Weighted cluster bounds for the Kondo–Heisenberg model on a two-dimensional net with four-rings, hexagons and three sites per cell at n = 1/2

Spin-½ electrons move on an infinite two-dimensional lattice with sites A, B and C in each cell. Each site i also has a localized spin ½, labelled i′. Each cell's bonds, with the far end's cell offset in brackets, are of five types:
  α: A–C
  β: B–C
  γ: A–B(0,1)
  δ: C–C(0,1)
  ζ: B–C(1,1)
Coordination numbers are 2 for A, 3 for B, and 5 for C.

  H = Σ_bonds [−t T_ij + J′ S_i′·S_j′] + Σ_sites J_K S_i·S_i′,

with T_ij = Σ_σ (c†_iσ c_jσ + h.c.), n_i = n_i↑ + n_i↓ and S_i the spin at i. Here t = 1, J′ = 0.2 and J_K = 0.5. There are n = 1/2 electrons per site, or 3/2 per cell, and e is the ground-state energy per site. How well do clusters of 2 to 5 sites bound e from below?

Bounds are rounded outwards (lower ones down, upper ones up), and levels are rounded down unless marked “about”. Unless stated otherwise, gaps and percentages come from the printed numbers.

Single bonds. Sharing each site's terms equally among its bonds writes H − μ Σ n_i, with μ = −3.2, as a sum of two-site operators h.
  α, 1 per cell (1 = A, 2 = C): h = −T_12 + 0.2 S_1′·S_2′ + 0.25 S_1·S_1′ + 0.1 S_2·S_2′ + 1.6 n_1 + 0.64 n_2. With N = 0 to 4 electrons the lowest levels are −0.15, −0.1413, −0.1327, 2.0649 and 4.33.
  β, 1 per cell (1 = B, 2 = C): h = −T_12 + 0.2 S_1′·S_2′ + (1/6) S_1·S_1′ + 0.1 S_2·S_2′ + (16/15) n_1 + 0.64 n_2. The levels are −0.15, −0.3207, −0.4914, 1.3806 and 3.2633.
  γ, 1 per cell (1 = A, 2 = B): h = −T_12 + 0.2 S_1′·S_2′ + 0.25 S_1·S_1′ + (1/6) S_2·S_2′ + 1.6 n_1 + (16/15) n_2. The levels are −0.15, 0.1446, 0.4394, 2.7949 and 311/60.
  δ, 1 per cell (1 = C, 2 = C): h = −T_12 + 0.2 S_1′·S_2′ + 0.1(S_1·S_1′ + S_2·S_2′) + 0.64(n_1 + n_2). The levels are −0.15, 0.565 − 0.05√463 ≥ −0.5109, −0.8718, 1.845 − 0.05√463 ≥ 0.7691 and 2.41.
  ζ, 1 per cell (1 = B, 2 = C): the same h as β.
A cell has ⟨Σ n_i⟩ = 1.5, so e ≥ [−0.15 − 0.4914 − 0.15 − 0.8718 − 0.4914 − 3.2 × 1.5]/3 = −2.3182.

Upper bounds come from trial states. Uncorrelated sites, filled at random so as to minimize just the on-site terms, have energy −0.1875. A Fermi sea among frozen local spins (hardly any net spin) gives e ≤ −1.2688. Separate strips holding 4/5 of the bonds, in matrix-product states of bond dimension 50, give e ≤ −1.1722. A gap is the distance from a lower bound to −1.2688, relative to the energy −0.1875 + 1.2688 = 1.0813 gained over the uncorrelated sites.

Anderson's clusters. Averaging a ground state over the lattice's symmetries keeps its energy and gives equivalent terms equal means. So if a cluster operator h has the same total coefficient, for each type of term, as one cell of H − μ Σ n_i, then 3e − 1.5μ = ⟨h⟩, which is at least the lowest level λ of h over all sectors of particle number and Sᶻ. Each bound has its own best μ, and a cluster's means refer to a mixture of the lowest states of h with the right density. Several clusters (I, II, …) may share h, and then their λ add. In equal sharing, each of them counts once for every symmetric copy that it has per cell. The table gives the lower bound on e when each total is shared equally, and when the shares are optimized. Sites are named by position, so B10 is site B of cell (1,0).
row | sites | shape | bonds | largest sector | equal weights | optimized | gap | seconds
(a) | A00 B00 C00; A00 B01 C12; A00 C00 C01 | path; path; path | 1α 1β; 1γ 1ζ; 1α 1δ | 56 | −2.1202 | −2.0506 | 72% | 0.2
(b) | A00 C00 B01; B00 C00 C11; A00 C00 C01 | path; path; path | 1α 1γ; 1β 1ζ; 1α 1δ | 56 | −2.2145 | −2.0254 | 70% | 0.2
(c) | A00 C00 B01 C01; A00 B01 C01 C12 | 4-ring; star | 1α 1β 1γ 1δ; 1β 1γ 1ζ | 346 | −2.0385 | −1.8635 | 55% | 0.7
(d) | B00 A10 C10 B11 C11 | 4-ring, one dangling site | 1α 1β 1γ 1δ 1ζ | 2252 | −1.7076 | −1.6780 | 38% | 3
(e) | A00 C00 B01 C01 C12 | 4-ring, one dangling site | 1α 1β 1γ 1δ 1ζ | 2252 | −1.7224 | −1.7066 | 40% | 3

Number the sites as listed, from 1. Row (c) has bonds α 12, β 34, γ 13, δ 24 in I and β 23, γ 12, ζ 24 in II. In its certificate, at μ = −1, h is the sum over rows of the coefficient times the average of the operators.
operators | equal share | mean at equal shares (uncertified) | optimized coefficient, rounded
T_ij on β bonds, total −1:
  I: T_34 | 1/2 | 0.62 | −0.74
  II: T_23 | 1/2 | 0.82 | −0.26
T_ij on γ bonds, total −1:
  I: T_13 | 1/2 | 0.59 | −0.76
  II: T_12 | 1/2 | 0.77 | −0.24
S_i·S_i′ on A, total 0.5:
  I: S_1·S_1′ | 1/2 | −0.02 | 0.48
  II: S_1·S_1′ | 1/2 | −0.08 | 0.02
S_i·S_i′ on B, total 0.5:
  I: S_3·S_3′ | 1/2 | −0.01 | 0
  II: S_2·S_2′ | 1/2 | −0.03 | 0.5
S_i·S_i′ on C, total 0.5:
  I: S_2·S_2′ | 1/4 | −0.01 | 0.09
  I: S_4·S_4′ | 1/4 | −0.01 | 0.29
  II: S_3·S_3′ | 1/4 | −0.02 | −0.01
  II: S_4·S_4′ | 1/4 | −0.02 | 0.13
S_i′·S_j′ on β bonds, total 0.2:
  I: S_3′·S_4′ | 1/2 | −0.50 | 0
  II: S_2′·S_3′ | 1/2 | −0.27 | 0.2
S_i′·S_j′ on γ bonds, total 0.2:
  I: S_1′·S_3′ | 1/2 | −0.50 | 0
  II: S_1′·S_2′ | 1/2 | −0.26 | 0.2
n_i on A, total 1:
  I: n_1 | 1/2 | 0.47 | 0.94
  II: n_1 | 1/2 | 0.25 | 0.06
n_i on B, total 1:
  I: n_3 | 1/2 | 0.19 | −0.13
  II: n_2 | 1/2 | 0.97 | 1.13
n_i on C, total 1:
  I: n_2 | 1/4 | 0.82 | 0.24
  I: n_4 | 1/4 | 0.52 | 0.14
  II: n_3 | 1/4 | 0.20 | −0.04
  II: n_4 | 1/4 | 0.71 | 0.66
The terms that leave no choice add −T_12 − T_24 + 0.2 S_1′·S_2′ + 0.2 S_2′·S_4′ on I; −T_24 + 0.2 S_2′·S_4′ on II.
With 0, 1, 2, … electrons the lowest levels are about −0.20, −1.78, −3.211, −3.210, −3.205, −2.87, −2.17, −0.14, 2.18 on I; −0.25, −0.59, −0.880, −0.876, −0.869, −0.73, −0.57, 1.31, 3.37 on II. The proved minima give e ≥ [−3.2108 − 0.8805 − 1 × 1.5]/3 ≥ −1.8638. A separate certificate, not shown, has less rounded coefficients, and its own minima over all particle numbers give −1.8635. Equal weights let ⟨n_2⟩ in II exceed ⟨n_3⟩ in I by 0.78, and the optimum brings both to about 0.59.

Reweighting (c) gains 0.1750, or 23% of its gap at equal weights. By the unrounded bounds of separate runs, reweighting only n_i gives 88% of that gain, only S_i·S_i′ with S_i′·S_j′ gives 6% and only T_ij gives 3%. Reweighting all but n_i gives 9%, all but S_i·S_i′ with S_i′·S_j′ gives 91% and all but T_ij gives 98%.

The gap 0.5947 of (c) splits among the terms of H by the difference of their uncertified means:
term | coefficient per site | mean in the bound | in the best trial state | part of the gap
T_ij on α bonds | −1/3 | 0.8146 | 0.7427 | 0.0240
T_ij on β bonds | −1/3 | 1.1040 | 0.8122 | 0.0973
T_ij on γ bonds | −1/3 | 0.7709 | 0.6404 | 0.0435
T_ij on δ bonds | −1/3 | 1.2098 | 0.6701 | 0.1799
T_ij on ζ bonds | −1/3 | 1.2041 | 0.6804 | 0.1746
S_i′·S_j′ on α bonds | 1/15 | −0.4971 | −0.2500 | 0.0165
S_i′·S_j′ on β bonds | 1/15 | −0.4125 | −0.2500 | 0.0108
S_i′·S_j′ on γ bonds | 1/15 | −0.4147 | −0.2500 | 0.0110
S_i′·S_j′ on δ bonds | 1/15 | −0.5002 | −0.2500 | 0.0167
S_i′·S_j′ on ζ bonds | 1/15 | −0.4102 | −0.2500 | 0.0107
Three smaller terms, not listed, make up 0.0098. These approximate parts add up to 0.5948.

Result: −1.6780 ≤ e ≤ −1.2688, a gap of 38%. The lower bound comes from row (d), by a separate certificate that is not shown.